Is there a complete gap above band 1 of a hexagonal lattice with plane group p3m1?

An atom in the infinite continuum has H = −∇² + V with

V = −0.8 [sin x − sin y − sin(x − y)] − 0.8 [cos 2x + cos 2y + cos(2x − 2y)] + 0.5 [sin 2x − sin 2y − sin(2x − 2y)].

The coordinates are the phases bᵢ·r of the cell's reciprocal basis, so ∇² = ∂x² + ∂x∂y + ∂y², with energies in units of ħ²b₁²/2m. Reciprocal vectors G = (h, j) have integer entries, and |G|² = h² + hj + j². Bound Δ = min E₂(k) − max E₁(k), over the whole Brillouin zone of the primitive cell.

Bounds are rounded outwards (lower ones down, upper ones up), and squared distances are rounded up. Percentages and bounds on Δ come from the printed numbers, unless marked “before rounding” or “by slope”.

Term by term V ≥ −(0.8×3 + 0.8×3 + 0.5×3) = −6.3, and subdividing the cell proves V ≥ v = −2.7. Treated as separate oscillators (uncertified), the wells give Δ ≈ 0.87.

well at (in units of π) | per primitive cell | V | curvatures κ | quanta √(2κ) | lowest level
(0.12, 1.06) | 3 | −2.69 | 3.10, 5.82 | 2.49, 3.41 | 0.26
(0, 0) | 1 | −2.40 | 4.80, 4.80 | 3.10, 3.10 | 0.70
(2/3, 4/3) | 1 | −2.18 | 1.24, 1.24 | 1.57, 1.57 | −0.61

Symmetry and time reversal leave 1/12 of the zone, a triangle with corners Γ = (0, 0), M = (1/2, 0) and K = (1/3, 1/3), where |k|² ≤ 1/3. Plane waves up to a cutoff give upper bounds. On the rest H(k) ≥ d(G) = (|G| − |k|max)² − 2.7. If every d exceeds 0.1, subtracting Σ V|G⟩⟨G|V/(d − 0.1) over them (Schur) gives a lower matrix, whose levels below 0.1 are lower bounds at every k. Where a coarse search puts the edges, the two matrices give:

G² up to | waves | least d | E₁ at K | E₂ at M
3 | 13 | (√4 − 0.577)² − 2.7 ≈ −0.7 | ≤ −0.760, no lower bound | ≤ 0.129, no lower bound
4 | 19 | (√7 − 0.577)² − 2.7 ≈ 1.6 | [−1.123, −0.864] | [−0.353, −0.067]
13 | 55 | (√16 − 0.577)² − 2.7 ≈ 9.0 | [−0.9283, −0.9267] | [−0.1439, −0.1402]
27 | 97 | (√28 − 0.577)² − 2.7 ≈ 19.5 | [−0.927775, −0.927763] | [−0.142761, −0.142727]

With 97 waves, the symmetry points and corners show that Δ ≤ −0.142 + 0.928 = 0.786:

k | levels for V = 0 | E₁ | E₂
Γ | 0, 1 (×6) | [−0.948, −0.947] | [0.000, 0.001]
M | 1/4 (×2) | [−0.931, −0.930] | [−0.143, −0.142]
K | 1/3 (×3) | [−0.928, −0.927] | [−0.117, −0.116]

In between, use that H(k) − |k|² is affine in k. Cut the domain into six cells and freeze the lowest state of each centre. Its energy is at least E₁ and convex in k, so the corners prove E₁ ≤ −0.898, as the worst cell keeps the better bound that the same test gave on a larger cell, from which it was cut:

corners | top Ritz value there | bound kept from a larger cell
Γ, (1/4, 0), (1/6, 1/6) | −0.921, −0.930, −0.921 | –
(1/6, 1/6), (1/3, 1/12), K | −0.919, −0.923, −0.894 | −0.898 on (1/6, 1/6), M, K
(1/4, 0), (1/3, 1/12), (1/6, 1/6) | −0.932, −0.925, −0.930 | –
(1/4, 0), M, (1/3, 1/12) | −0.921, −0.911, −0.930 | –
(1/3, 1/12), (5/12, 1/6), K | −0.915, −0.926, −0.910 | –
(1/3, 1/12), M, (5/12, 1/6) | −0.924, −0.923, −0.921 | –

For E₂, cut the domain afresh, and in each cell add to the lower matrix a large multiple of the projector on the centre's lowest state. That has rank one, so the least eigenvalue μ is still at most E₂. For any point c, μ − |k − c|² is concave in k, so its least value at the corners bounds the whole cell. With rounded entries this gives E₂ ≥ −0.159:

corners | μ there | c | squared distance to c | least difference
Γ, (1/4, 0), (1/6, 1/6) | −0.020, −0.093, −0.107 | (0.18, 0.14) | 0.078, 0.015, 0.001 | −0.108
(1/6, 1/6), (1/3, 1/12), K | −0.109, −0.127, −0.134 | (0.32, 0.23) | 0.038, 0.020, 0.013 | −0.147
(1/4, 0), (1/3, 1/12), (1/6, 1/6) | −0.089, −0.133, −0.097 | (1/3, 1/12) | 0.021, 0, 0.021 | −0.133
(1/4, 0), M, (1/3, 1/12) | −0.101, −0.158, −0.127 | (0.49, 0) | 0.058, 0.001, 0.019 | −0.159
(1/3, 1/12), (5/12, 1/6), K | −0.135, −0.135, −0.125 | (0.33, 0.19) | 0.012, 0.007, 0.022 | −0.147
(1/3, 1/12), M, (5/12, 1/6) | −0.133, −0.145, −0.135 | (0.46, 0.04) | 0.013, 0.002, 0.013 | −0.148

Conversely, E₁ ≥ −0.927775 at K and E₂ ≤ −0.142727 at M, so Δ ≤ 0.785048. The slack is the distance to that, as a share of its size. Now bisect the worst cell repeatedly, each half keeping its parent's bound if that is better. Here the corner values and distances aren't rounded. For comparison, the last column uses only that √(E + 2.7) has slope at most 1 in k, with at least as many cells.

cells | max E₁ ≤ | min E₂ ≥ | Δ ≥ | slack | time | Δ ≥, by slope
1 + 1 | −0.830 | −0.213 | 0.617 | 21% | 24 ms | −1.220
6 + 6 | −0.898 | −0.158 | 0.740 | 5.7% | 0.2 s | −0.177
24 + 24 | −0.9247 | −0.1429 | 0.7818 | 0.41% | 0.7 s | 0.340
100 + 24 | −0.92772 | −0.14281 | 0.78491 | 0.018% | 1.2 s | 0.580

So 0.78491 ≤ Δ ≤ 0.785048, and the gap is complete. Before rounding, the cutoff's uncertainty in the two levels behind the upper bound makes up 33% of this interval. Discarding the cells whose bounds rule them out puts the maximum within 0.055 of K and the minimum within 0.019 of M, up to symmetry, so the gap is indirect. The oscillator estimate is about 1.1 times the gap.

The same proof at other depths gives:

V scaled by | max E₁ | min E₂ | Δ
0.25 | [0.110, 0.111] | [0.277, 0.278] | [0.166, 0.168]
0.5 | [−0.191, −0.190] | [0.210, 0.211] | [0.400, 0.402]
0.75 | [−0.543, −0.541] | [0.072, 0.073] | [0.613, 0.616]
1 | [−0.927775, −0.92772] | [−0.14281, −0.142727] | [0.78491, 0.785048]